Levels of the smeared Cornell potential for bottom–charm mesons, bounded by its classical partition function

In the continuum in three dimensions, H = −0.4∇² + V(r), in GeV and GeV⁻¹, for a reduced mass of 1.25, with V(r) = −0.6 erf(0.5r)/r + 0.18r. Bound the lowest level E for ℓ = 0, 1, 2, 3, 4, 7 and 8, from integrals of the Boltzmann factor e^(−tV). Errors, in brackets, are relative to the kinetic energy.

Bounds are rounded outwards (lower ones down, upper ones up). Errors come from the printed numbers, unless stated otherwise.

Dividing out r^ℓ makes each of these levels a ground state in D = 3 + 2ℓ dimensions. There the classical partition function is Z = cJ/(0.4t)^(D/2), with J = ∫r^(D−1) e^(−tV) dr and c = 2^(1−D)/Γ(D/2). Golden–Thompson gives e^(−tE) ≤ Z for every t (Symanzik's bound). One can instead bound the kinetic energy by the density's entropy (log-Sobolev), and then use Gibbs' variational principle. That raises the bound to E ≥ (D ln(e/2) − ln Z)/t, which is exact for an oscillator. For comparison, Hardy's inequality gives E ≥ min[V + 0.1(D − 2)²/r²]. From above, ψ = e^(−tV/2) has the energy ⟨V⟩ + 0.1t²⟨V′²⟩, where V′ = 0.18 + 0.6 erf(0.5r)/r² − 0.6e^(−0.25r²)/(√π r). Integrals are enclosed in interval arithmetic, and errors are measured from the middle of a validated node count's interval.

For ℓ = 0, D = 3, c = 1/(2√π) and 0.29234 < E < 0.29235, with a kinetic energy near 0.219.
- Hardy's inequality gives the minimum of V + 0.1/r², at r ≈ 0.96, so E ≥ −0.033 (149%).
- Symanzik, at t = 8.6: J ≈ 5.545 and ln Z ≈ −1.406, so E ≥ 0.163 (59%).
- Log-Sobolev, at t = 7: J ≈ 5.77519, so tE is at least about 0.92056 + 1.05637, and E ≥ 0.2824 (4.5%). Numerically, Gibbs' step causes 82% of the unrounded error.
- The trial state, at t = 6.7: ⟨V⟩ ≈ 0.0915 and ⟨V′²⟩ ≈ 0.0536296, so E ≤ 0.333 (19%).

The log-Sobolev bound in the other sectors:
ℓ | c | t | J | ln Z | lower
1 | 1/(12√π) | 8.2 | 18.320 | −3.1189 | 0.567 (4.0%)
2 | 1/(120√π) | 9.3 | 95.928 | −5.3943 | 0.810 (3.6%)
3 | 1/(1680√π) | 10 | 844.32 | −7.4987 | 1.026 (2.9%)
4 | 1/(30240√π) | 11 | 7903.1 | −10.0631 | 1.221 (2.4%)
7 | 1/(518918400√π) | 13.3 | 2.60774×10⁷ | −17.77057 | 1.7283 (1.3%)
8 | 1/(17643225600√π) | 14 | 5.12424×10⁸ | −20.47760 | 1.8791 (1.1%)

The other two lower bounds, the trial state's upper bound, and the true level with its uncertified kinetic energy:
ℓ | Hardy | Symanzik | trial state | E between | ⟨T⟩
1 | 0.331 (80%) | 0.397 (59%) | 0.626 (15%) | 0.5795 and 0.5796 | 0.310
2 | 0.618 (54%) | 0.599 (59%) | 0.873 (13%) | 0.8237 and 0.8238 | 0.381
3 | 0.860 (40%) | 0.779 (59%) | 1.087 (11%) | 1.0389 and 1.0390 | 0.442
4 | 1.072 (32%) | 0.943 (58%) | 1.279 (9.2%) | 1.2331 and 1.2332 | 0.496
7 | 1.604 (21%) | 1.368 (57%) | 1.770 (5.2%) | 1.73674 and 1.73675 | 0.642
8 | 1.760 (18%) | 1.494 (57%) | 1.917 (4.4%) | 1.88694 and 1.88695 | 0.687

Hardy beats Symanzik for ℓ = 2, 3, 4, 7 and 8, but never beats log-Sobolev here.